A spin-3 Bose gas with collision energies 2, 0, 5, 3: bounds for all particle numbers

N bosons of spin f = 3 share one spatial mode, so each has 7 states. With n_F the number of pairs of total spin F = 0, 2, 4, 6,
H = 2 n₀ + 5 n₄ + 3 n₆.
Bound the ground-state energy E_N for every N, and the energy per pair e = lim 2E_N/N².

Bounds are rounded outwards (lower ones down, upper ones up). Gaps and percentages come from the printed numbers.

The energy per pair is linear in the fractions x_F of pairs with each F, and any condensate bounds it from above. In one Zeeman state the x_F are squared Clebsch–Gordan coefficients, and the energies are about 3 for |3⟩, 3.909 for |2⟩, 2.662 for |1⟩ and 2.753 for |0⟩. The lowest has x = (0, 2/7, 20/77, 5/11). Among all superpositions of two Zeeman states, the following have the two lowest interior minima. The state √p |3⟩ + √(1 − p) |−3⟩ has 3 p² + 3 (1 − p)² + (179/77) p(1 − p), which is 641/308 ≤ 2.082 at p = 1/2. The state √p |1⟩ + √(1 − p) |−1⟩ has (205/77) p² + (205/77) (1 − p)² + (323/77) p(1 − p), which is 733/308 ≤ 2.380 at p = 1/2. A search over all 7 amplitudes finds nothing below the best of these, so e ≤ 2.082, with x ≈ (0.143, 0.298, 0.058, 0.501).

For k = 1, …, 6, the rank-k multipole's square, N + 2 Σ R_k(F) n_F with the 6j symbol R_k(F) = 7{3 3 F; 3 3 k}, isn't negative. So G_k = Σ R_k(F) x_F ≥ −1/(N − 1), which tends to 0. Minimizing over the x_F under such conditions bounds e from below. Start from e ≥ 0 at x₂ = 1, and each time impose the violated one that gains most.
1. G₁ = (−12 x₀ − 9 x₂ − 2 x₄ + 9 x₆)/12 is −0.75 there. Imposing G₁ ≥ 0 gives e ≥ 1.500, at x₂ = 1/2 and x₆ = 1/2. In its place, G₄ (which was −0.50) would give 0.666.
2. G₄ = (198 x₀ − 99 x₂ + 97 x₄ + 9 x₆)/198 is −5/22 there. Imposing G₄ ≥ 0 gives e ≥ 1.857, at x₀ = 1/7, x₂ = 1/3 and x₆ = 11/21.
All 6 now hold. As Σ x_F = 1,
2 x₀ + 5 x₄ + 3 x₆ = 13/7 + (10/7) G₁ + (11/7) G₄ + (47/18) x₄,
so for every N, (13/7) N(N − 1) − 3 N ≤ 2E_N ≤ (641/308) N(N − 1).

Unrounded, the best condensate has G₁ = 0, G₂ ≈ 0.42, G₃ = 0, G₄ ≈ 0.045, G₅ = 0, G₆ ≈ 0.27. With its energy rounded up to 2.082, the excess of 0.225 over 1.857 comes from the certificate's terms (multiplier times value in the unrounded state), led by (47/18)·0.0584 for x₄ (68%) and (11/7)·0.0455 for G₄ (32%).

Any q of the bosons have at least the q-particle ground energy, so that energy per pair also bounds e. It can be taken for the plain H, or after subtracting the best multiples of the G_k.
q | levels | e ≥, plain | e ≥, with G_k | gap | time
2 | 4 | 0.000 | 1.857 | 23% | <1 ms
3 | 8 | 1.287 | 1.902 | 18% | 50 ms
4 | 18 | 1.505 | 1.930 | 15% | 0.1 s
6 | 58 | 1.706 | 1.979 | 10% | 0.2 s
8 | 151 | 1.816 | 2.010 | 7.3% | 0.3 s
12 | 676 | 1.908 | 2.031 | 5.2% | 2 s
Gaps are shares of 43/14 − 2.082, the gain over the mean pair energy. So 2.031 ≤ e ≤ 2.082, with the lower bound from the row q = 12, whose own certificate isn't printed. With the energy capped at that upper bound, the linear program proves that the optimal condensate has 0.100 ≤ x₀ and a spin per boson, √(12 G₁), of at most 1.38.

At finite N, the bounds on E_N are:
N | ≥ (same certificate) | ≥ (linear program at this N) | ≤ (diagonalization) | ≤ (condensate)
8 | 40.0 | 40.0 | 50.9 | 58.3
9 | 53.3 | 53.3 | 67.3 | 75.0
12 | 104.5 | 104.5 | 126.0 | 137.4
16 | 198.8 | 198.8 | 234.4 | 249.8
24 | 476.5 | 476.5 | 551.1 | 574.5